A parabolic quantum dot with Dresselhaus coupling in a magnetic field

An electron in the continuum plane has H = ½π² + 4.5r² + 0.75(σ_xπ_x − σ_yπ_y) − 0.1σ_z, with π = p + 1.25(−y, x) for a field B = 2.5, Pauli matrices σ and ħ = m = e = 1. Enclose E, the lowest level with J = L_z − σ_z/2 = −1/2.

Bounds, including intermediate ones, are rounded outwards (lower ones down, upper ones up). Relative gaps and percentages come from the printed numbers.

The Fock–Darwin frequencies are Ω = √(9 + 1.5625) = 3.25 and Ω ± B/2 = 4.5 and 2. With n₊ and n₋ circular quanta, L_z = n₊ − n₋ and the energy is 3.25 + 4.5n₊ + 2n₋ − 0.1σ_z. The coupling raises n₊ while turning ↓ to ↑, with the squared element (0.75·4.5)²(n₊ + 1)/3.25 = (729/208)(n₊ + 1), and raises n₋ while turning ↑ to ↓, with (9/13)(n₋ + 1). The sector is a chain with energies aᵢ and bonds bᵢ from i to i + 1:
i | n₊, n₋, spin | aᵢ | bᵢ²
0 | 0, 0, ↑ | 3.15 | 9/13
1 | 0, 1, ↓ | 5.35 | 729/208
2 | 1, 1, ↑ | 9.65 | 18/13
3 | 1, 2, ↓ | 11.85 | 729/104
4 | 2, 2, ↑ | 16.15 | 27/13
5 | 2, 3, ↓ | 18.35 | 2187/208
6 | 3, 3, ↑ | 22.65 | 36/13
7 | 3, 4, ↓ | 24.85 | 729/52

Read as a gauge field, the coupling costs 0.5625, and the diamagnetic inequality gives H ≥ 3 − 0.5625 − 0.1 = 2.3375. Completing a square on each mode instead leaves 3.25 + 0.1 − 81/104 for ↓ and 3.25 − 0.1 − 9/26 for ↑, so H ≥ 1337/520.

Cutting the chain gives upper bounds. For lower bounds, Cauchy–Schwarz trades each bond b of the tail for shifts −w and −b²/w of its two sites. If the tail then stays above ε, there are at most as many levels below ε as negative pivots dᵢ = aᵢ − ε − bᵢ²/dᵢ₊₁.

Keep 3 sites, with w alternating between 0.17 and 0.54 from b₂ on. Site 3 becomes 11.85 − 0.54 − (18/13)/0.17 ≥ 3.1652, and site 4 becomes 16.15 − 0.17 − (729/104)/0.54 ≥ 2.9992. Every two sites these rise by 2.4 and 0.0096. At ε = 2.8069:
  d₂ = 6.8431 − 0.17 ≈ 6.6731
  d₁ = 2.5431 − (729/208)/6.6731 ≈ 2.017886
  d₀ = 0.3431 − (9/13)/2.017886 ≈ 0.000014
With no negative pivots, E ≥ 2.8069. The plain cut at ε = 2.8088 has
  d₂ = 6.8412
  d₁ = 2.5412 − (729/208)/6.8412 ≈ 2.02889
  d₀ = 0.3412 − (9/13)/2.02889 ≈ −0.000025
With one negative pivot, E ≤ 2.8088.

Keep 6 sites, with w alternating between 0.54 and 0.13 from b₅ on. Site 6 becomes 22.65 − 0.13 − (2187/208)/0.54 ≥ 3.048846153, and site 7 becomes 24.85 − 0.54 − (36/13)/0.13 ≥ 3.008224852. Every two sites these rise by 0.0096 and 1.2. At ε = 2.806994953:
  d₅ = 15.543005047 − 0.54 ≈ 15.003
  d₄ = 13.343005047 − (27/13)/15.003 ≈ 13.204571
  d₃ = 9.043005047 − (729/104)/13.204571 ≈ 8.5121574
  d₂ = 6.843005047 − (18/13)/8.5121574 ≈ 6.680341774
  d₁ = 2.543005047 − (729/208)/6.680341774 ≈ 2.0183600796
  d₀ = 0.343005047 − (9/13)/2.0183600796 ≈ 0.00000000082
With no negative pivots, E ≥ 2.806994953. The plain cut at ε = 2.806994996 has
  d₅ = 15.543005004
  d₄ = 13.343005004 − (27/13)/15.543005 ≈ 13.2093807
  d₃ = 9.043005004 − (729/104)/13.2093807 ≈ 8.51235065
  d₂ = 6.843005004 − (18/13)/8.51235065 ≈ 6.680345424
  d₁ = 2.543005004 − (729/208)/6.680345424 ≈ 2.0183603232
  d₀ = 0.343005004 − (9/13)/2.0183603232 ≈ −0.00000000078
With one negative pivot, E ≤ 2.806994996.

In exact arithmetic, with gaps relative to the oscillator energy 3.25:
sites | first w | lower | upper | relative gap | seconds
1 | 0.35 | 2.79 | 3.16 | 0.11 | 0.03
2 | 0.54 | 2.804 | 2.871 | 0.021 | 0.04
3 | 0.17 | 2.8069 | 2.8088 | 5.8e-4 | 0.04
4 | 0.54 | 2.80699 | 2.80711 | 3.7e-5 | 0.04
5 | 0.14 | 2.8069949 | 2.8069962 | 4.0e-7 | 0.04
6 | 0.54 | 2.806994953 | 2.806994996 | 1.3e-8 | 0.04

The eigenstate's weights on sites 0 to 5 are about 0.8449, 0.1436, 0.0112, 2.2e-4, 8.7e-6 and 8.0e-8 (uncertified). They give ⟨σ_z⟩ ≈ 0.712. Second-order perturbation theory from site 0 gives 3.15 − (9/13)/2.2 ≈ 2.8353, which is above the best upper bound by 0.87% of 3.25.

The lowest level at six values of J:
J | without the coupling | lower | upper
3/2 | 7.85 | 6.57064 | 6.57065
1/2 | 3.35 | 2.63605 | 2.63606
−1/2 | 3.15 | 2.80699 | 2.80700
−3/2 | 5.15 | 4.54625 | 4.54626
−5/2 | 7.15 | 6.32695 | 6.32696
−7/2 | 9.15 | 8.13386 | 8.13387
Of these, J = 1/2 is the lowest. Any other J has n₊ ≥ 2 or n₋ ≥ 4, so its quanta carry at least 8. Completing squares with a share 0.3 of that energy absorbs the coupling, and leaves at least 3.25 + 0.7·8 + min(0.1 − (81/104)/0.3, −0.1 − (9/26)/0.3) ≥ 6.353, so J = 1/2 is the ground state.